Ground-state phase diagram of the Ising model on the rectangular lattice

The infinite rectangular lattice consists of the integer points (x, y), with metric R² = x² + 2y². Each site has a spin σ = ±1, and H = Σ J σᵢσⱼ − Σ h σᵢ, counting each pair once, with couplings labelled by symmetry class.

class | R² | example | pairs per site
1 | 1 | (0,0) to (1,0) | 1
2 | 2 | (0,0) to (0,1) | 1
3 | 3 | (0,0) to (1,1) | 2

Bound the ground-state energy per site, E₀, for all real J₁, J₂, J₃ and h.

With spatial averages M = ⟨σ⟩ and C = ⟨σᵢσⱼ⟩, the energy per site is E = −hM + J₁C₁ + J₂C₂ + 2J₃C₃. An inequality that holds in every state of a small cluster can be averaged over all the cluster's symmetry images. That makes it a linear constraint on these moments in any configuration, periodic or not. Below, a, b, c, … are the values on a cluster's sites, in order, and brackets give the classes of their pairs. A star marks the image under reversal of all spins.

On the pair a (0,0), b (1,1) [in class 3], L₁ = ⟨(1−a)(1−b)⟩ = 1 − 2M + C₃ ≥ 0.
On (0,0), (0,1) [in class 2], L₂ = ⟨(1−a)(1−b)⟩ = 1 − 2M + C₂ ≥ 0.
On (0,0), (1,0) [in class 1], L₃ = ⟨(1−a)(1−b)⟩ = 1 − 2M + C₁ ≥ 0.
On the right triangle a (0,0), b (1,0), c (0,1) [ab in class 1; ac in 2; bc in 3], ⟨(b+c−a)²⟩ = 3 − 2C₁ − 2C₂ + 2C₃ ≥ 1, as the sum is odd, so L₄ = 1 − C₁ − C₂ + C₃ ≥ 0.
On the sites of L₄, (a−b+c)² ≥ 1 gives L₅ = 1 − C₁ + C₂ − C₃ ≥ 0.
On the sites of L₄, (a+b−c)² ≥ 1 gives L₆ = 1 + C₁ − C₂ − C₃ ≥ 0.
On the rectangle a (0,0), b (1,0), c (0,1), d (1,1) [ab, cd in 1; ac, bd in 2; ad, bc in 3], ⟨(a+b+c+d−1)²⟩ = 5 − 8M + 4C₁ + 4C₂ + 4C₃ ≥ 1, so L₇ = 1 − 2M + C₁ + C₂ + C₃ ≥ 0.

These and their starred images enclose a polytope with 7 vertices, listed here up to reversal. As E is linear, its least value at a vertex bounds E₀ from below.

vertex | k with Lₖ = 0 | M | C₁ | C₂ | C₃ | E
I | 1, 2, 3, 4, 5, 6 | 1 | 1 | 1 | 1 | J₁ + J₂ + 2J₃ − h
II | 1, 1*, 2, 2*, 4, 5, 7, 7* | 0 | 1 | −1 | −1 | J₁ − J₂ − 2J₃
III | 1, 1*, 3, 3*, 4, 6, 7, 7* | 0 | −1 | 1 | −1 | J₂ − J₁ − 2J₃
IV | 2, 2*, 3, 3*, 5, 6, 7, 7* | 0 | −1 | −1 | 1 | 2J₃ − J₁ − J₂
V | 1, 2, 3, 7 | 1/2 | 0 | 0 | 0 | −h/2

Periodic structures realize these:
I: σ = +1 everywhere.
II: σ = −1 only where y ≡ 0 mod 2 (2-site cell).
III: σ = −1 only where x ≡ 0 mod 2 (2-site cell).
IV: σ = −1 only where x + y ≡ 0 mod 2 (2-site cell).
V: σ = −1 only where 2x + y ≡ 0 mod 4 (4-site cell).

As all 7 are realized, the bound is always exact. A realized vertex is a ground state wherever no adjacent vertex (in brackets) is lower, for example:
III: 2J₁ + 4J₃ ≥ h (I), 2J₁ + 4J₃ + h ≥ 0 (I*), J₁ ≥ J₂ (II), 2J₃ ≥ J₂ (IV), 2J₁ + 4J₃ ≥ 2J₂ + h (V), 2J₁ + 4J₃ + h ≥ 2J₂ (V*).
IV: 2J₁ + 2J₂ ≥ h (I), 2J₁ + 2J₂ + h ≥ 0 (I*), J₁ ≥ 2J₃ (II), J₂ ≥ 2J₃ (III), 2J₁ + 2J₂ ≥ 4J₃ + h (V), 2J₁ + 2J₂ + h ≥ 4J₃ (V*).
V: 2J₁ + 2J₂ + 4J₃ ≥ h (I), 2J₁ + h ≥ 2J₂ + 4J₃ (II), 2J₂ + h ≥ 2J₁ + 4J₃ (III), 4J₃ + h ≥ 2J₁ + 2J₂ (IV).

The last table starts from the box in which each moment has its own range, and admits the Lₖ by cluster size. It counts the region's vertices and those that a structure realizes. The searches whose results were kept took under 0.01 s, with candidate clusters and inequalities already listed.

inequalities | vertices | realized | relative volume
none | 16 | 2 | 9.60
up to 2 sites | 9 | 5 | 2.40
up to 3 sites | 6 | 5 | 1.20
up to 4 sites | 7 | 7 | 1.00